From DG towards DQG, one inequality at a time: PS, (11e, 8o)

The bond length is set to 1.91 Å. H is the Coulomb Hamiltonian of 11 electrons in the 8 natural orbitals of a ²B₂ CASSCF/def2-SVP solution, with 10 inner orbitals (6 a₁, 2 b₁, 2 b₂) kept full. This finite model is defined by its integrals in double precision, and its lower bounds say nothing about the continuum.

Orbitals (C2v labels; main atomic weights):
1 (a₁): mainly s (σ); S 3s 81%, P 3s 14%
2 (a₁): σ on P; P 3s 72%, S 3s 8%
3 (b₂): π; S 3p 72%, P 3p 27%
4 (a₁): σ; S 3p 56%, P 3p 40%
5 (b₁): π; S 3p 64%, P 3p 35%
6 (b₂): π*; P 3p 72%, S 3p 27%
7 (b₁): π*; P 3p 63%, S 3p 36%
8 (a₁): σ*; P 3p 44%, S 3p 33%

The determinant Φ with occupations |22222100⟩ and unpaired spins up lies at −738.0104 hartree. E is H's lowest doublet eigenvalue, in millihartree (mEh) from there, and −E will be called the correlation energy. Starting from the DG lower bound, how much does each short violated inequality of type Q buy?

Energy bounds are rounded outwards (lower ones down, upper ones up). The gaps and percentages that follow come from the printed numbers.

⟨H⟩ is linear in the one- and two-electron density matrices (the moments), so its minimum under conditions that every state obeys is a lower bound, here certified in interval arithmetic. The minimizing moments are called the optimum. With annihilators a, occupations n = a†a and their total N, ⟨B†B⟩ ≥ 0 for any linear combination B of monomials aa (D), a†a† (Q) or a†a (G). With S_z = S = 1/2, the sum rules are ⟨X(N↑ − 6)⟩ = ⟨X(N↓ − 5)⟩ = ⟨XS₊⟩ = 0 for X = 1 or a†a.

Full CI (252 ²B₂ functions) gives a state Ψ with the leading weights |22222100⟩ 0.925, |22220120⟩ 0.025, |22121210⟩ 0.016, |22211111⟩ 0.011, |22112201⟩ 0.0057, |22202102⟩ 0.0037 and occupations 1.997, 1.990, 1.975, 1.972, 1.914, 1.024, 0.095, 0.033. Ψ proves E ≤ −68.34 and is numerically exact, so a lower bound's gap to that is its own slack. DG gives E ≥ −110.1, a gap of 61% of the correlation energy, and DQG gives E ≥ −74.12 (8.5%, in 0.7 s). Each step below finds a few monomials that expose a violation in the last optimum, imposes the condition on all their combinations (a small block of its matrix), and minimizes again. Progress is given as a share of the way from DG to DQG. Moments are uncertified, and those of the DG optimum include the occupations 1.981, 1.956, 1.879, 1.954, 1.889, 0.786, 0.481, 0.074.

Step 1. The optimum violates Q on orbitals 5 [π] and 7 [π*]. For B = a†₅↓a†₇↑, B†B = (1−n₅↓)(1−n₇↑) = 1 − n₅↓ − n₇↑ + n₅↓n₇↑ has the mean 0.011 in Ψ, but −0.046 in that optimum. Then E ≥ −108.9, up by 1.2, and 3.3% of the way.

Step 2. The optimum violates Q on orbitals 3 [π] and 6 [π*]. For B = a†₃↑a†₆↑, B†B = (1−n₃↑)(1−n₆↑) = 1 − n₃↑ − n₆↑ + n₃↑n₆↑ has the rounded mean 0.000 in Ψ, but −0.029 in that optimum. Then E ≥ −107.8, up by 1.1, and 6.4% of the way.

Step 3. The optimum violates Q on orbitals 3 [π] and 6 [π*]. For B = a†₃↓a†₆↑, B†B = (1−n₃↓)(1−n₆↑) = 1 − n₃↓ − n₆↑ + n₃↓n₆↑ has the rounded mean 0.000 in Ψ, but −0.034 in that optimum. Then E ≥ −107.2, up by 0.6, and 8.1% of the way.

Step 4. The optimum violates Q on orbitals 3, 5 [π] and 6, 7 [π*]. Take B₁ = a†₃↓a†₆↑ and B₂ = a†₅↓a†₇↑.
rounded mean of | Ψ | after step 3
B₁†B₁ = (1−n₃↓)(1−n₆↑) = 1 − n₃↓ − n₆↑ + n₃↓n₆↑ | 0.000 | 0.000
B₂†B₂ = (1−n₅↓)(1−n₇↑) = 1 − n₅↓ − n₇↑ + n₅↓n₇↑ | 0.011 | 0.000
B₁†B₂ = a₆↑a₃↓a†₅↓a†₇↑ = a†₅↓a†₇↑a₆↑a₃↓ | 0.000 | 0.032
In the last column B₁ has a mean square of about zero, which by Cauchy–Schwarz leaves no room for such a cross term. For B = B₁ − B₂, ⟨B†B⟩ = 0.000 + 0.000 − 2×0.032 = −0.064, against 0.011 in Ψ. Then E ≥ −106.8, up by 0.4, and 9.2% of the way.

Step 5. The optimum violates Q on orbitals 5 [π] and 7 [π*]. Take B₁ = a†₇↑a†₇↓ and B₂ = a†₅↑a†₅↓.
rounded mean of | Ψ | after step 4
B₁†B₁ = (1−n₇↑)(1−n₇↓) = 1 − n₇↑ − n₇↓ + n₇↑n₇↓ | 0.937 | 0.647
B₂†B₂ = (1−n₅↑)(1−n₅↓) = 1 − n₅↑ − n₅↓ + n₅↑n₅↓ | 0.028 | 0.013
B₁†B₂ = a₇↓a₇↑a†₅↑a†₅↓ = a†₅↑a†₅↓a₇↓a₇↑ | −0.156 | −0.163
In the last column the cross term's size exceeds the Cauchy–Schwarz limit √(0.647×0.013) = 0.092. For B = B₁ + 3B₂, ⟨B†B⟩ = 0.647 + 9×0.013 − 6×0.163 = −0.214, against 0.253 in Ψ. Then E ≥ −105.8, up by 1.0, and 12% of the way.

Step 6. The optimum violates Q on orbitals 3, 5 [π] and 6, 7 [π*]. Take B₁ = a†₃↓a†₇↑ and B₂ = a†₅↓a†₆↑.
rounded mean of | Ψ | after step 5
B₁†B₁ = (1−n₃↓)(1−n₇↑) = 1 − n₃↓ − n₇↑ + n₃↓n₇↑ | 0.011 | 0.053
B₂†B₂ = (1−n₅↓)(1−n₆↑) = 1 − n₅↓ − n₆↑ + n₅↓n₆↑ | 0.001 | 0.024
B₁†B₂ = a₇↑a₃↓a†₅↓a†₆↑ = a†₅↓a†₆↑a₇↑a₃↓ | 0.000 | 0.064
In the last column the cross term's size exceeds the Cauchy–Schwarz limit √(0.053×0.024) = 0.036. For B = B₁ − B₂, ⟨B†B⟩ = 0.053 + 0.024 − 2×0.064 = −0.051, against 0.012 in Ψ. Then E ≥ −105.4, up by 0.4, and 13% of the way.

Step 7. The optimum violates Q on orbitals 2 [σ on P] and 7 [π*]. For B = a†₂↓a†₇↑, B†B = (1−n₂↓)(1−n₇↑) = 1 − n₂↓ − n₇↑ + n₂↓n₇↑ has the mean 0.001 in Ψ, but −0.018 in that optimum. Then E ≥ −105.0, up by 0.4, and 14% of the way.

Step 8. The optimum violates Q on orbitals 3, 5 [π] and 7 [π*]. Take B₁ = a†₃↑a†₃↓ and B₂ = a†₅↓a†₇↑.
rounded mean of | Ψ | after step 7
B₁†B₁ = (1−n₃↑)(1−n₃↓) = 1 − n₃↑ − n₃↓ + n₃↑n₃↓ | 0.000 | 0.009
B₂†B₂ = (1−n₅↓)(1−n₇↑) = 1 − n₅↓ − n₇↑ + n₅↓n₇↑ | 0.011 | 0.000
B₁†B₂ = a₃↓a₃↑a†₅↓a†₇↑ = a†₅↓a†₇↑a₃↓a₃↑ | 0.000 | 0.024
In the last column B₂ has a mean square of about zero, which by Cauchy–Schwarz leaves no room for such a cross term. For B = B₁ − B₂, ⟨B†B⟩ = 0.009 + 0.000 − 2×0.024 = −0.039, against 0.011 in Ψ. Then E ≥ −104.9, up by 0.1, and 14% of the way.

Step 9. The optimum violates Q on orbitals 1 [mainly s (σ)], 3 [π] and 6 [π*]. Take B₁ = a†₁↑a†₁↓ and B₂ = a†₃↓a†₆↑.
rounded mean of | Ψ | after step 8
B₁†B₁ = (1−n₁↑)(1−n₁↓) = 1 − n₁↑ − n₁↓ + n₁↑n₁↓ | 0.001 | 0.006
B₂†B₂ = (1−n₃↓)(1−n₆↑) = 1 − n₃↓ − n₆↑ + n₃↓n₆↑ | 0.000 | 0.000
B₁†B₂ = a₁↓a₁↑a†₃↓a†₆↑ = a†₃↓a†₆↑a₁↓a₁↑ | 0.000 | −0.021
In the last column B₂ has a mean square of about zero, which by Cauchy–Schwarz leaves no room for such a cross term. For B = B₁ + B₂, ⟨B†B⟩ = 0.006 + 0.000 − 2×0.021 = −0.036, against 0.001 in Ψ. Then E ≥ −104.4, up by 0.5, and 16% of the way.

Step 10. The optimum violates Q on orbitals 2 [σ on P] and 7 [π*]. For B = a†₂↑a†₇↑, B†B = (1−n₂↑)(1−n₇↑) = 1 − n₂↑ − n₇↑ + n₂↑n₇↑ has the mean 0.001 in Ψ, but −0.012 in that optimum. Then E ≥ −103.5, up by 0.9, and 18% of the way.

Some later steps, taken in the same way:
step | type | the block's lowest eigenvalue | E ≥ | of the way | gap over −E
15 | Q | −0.012 | −99.2 | 30% | 45%
20 | Q | −0.010 | −96.7 | 37% | 41%
30 | Q | −0.0042 | −94.3 | 44% | 38%
40 | Q | −0.0046 | −92.1 | 50% | 35%

At step 10, withdrawing the block of step 1, 2, 3, 4, 5, 6, 7, 8, 9 or 10 would cost under 0.1, 1.1, under 0.1, 0.7, 0.9, 0.3, 0.1, 0.1, 0.5 or 0.9 mEh. After step 40, the whole matrix still has an eigenvalue of −0.044 in Q.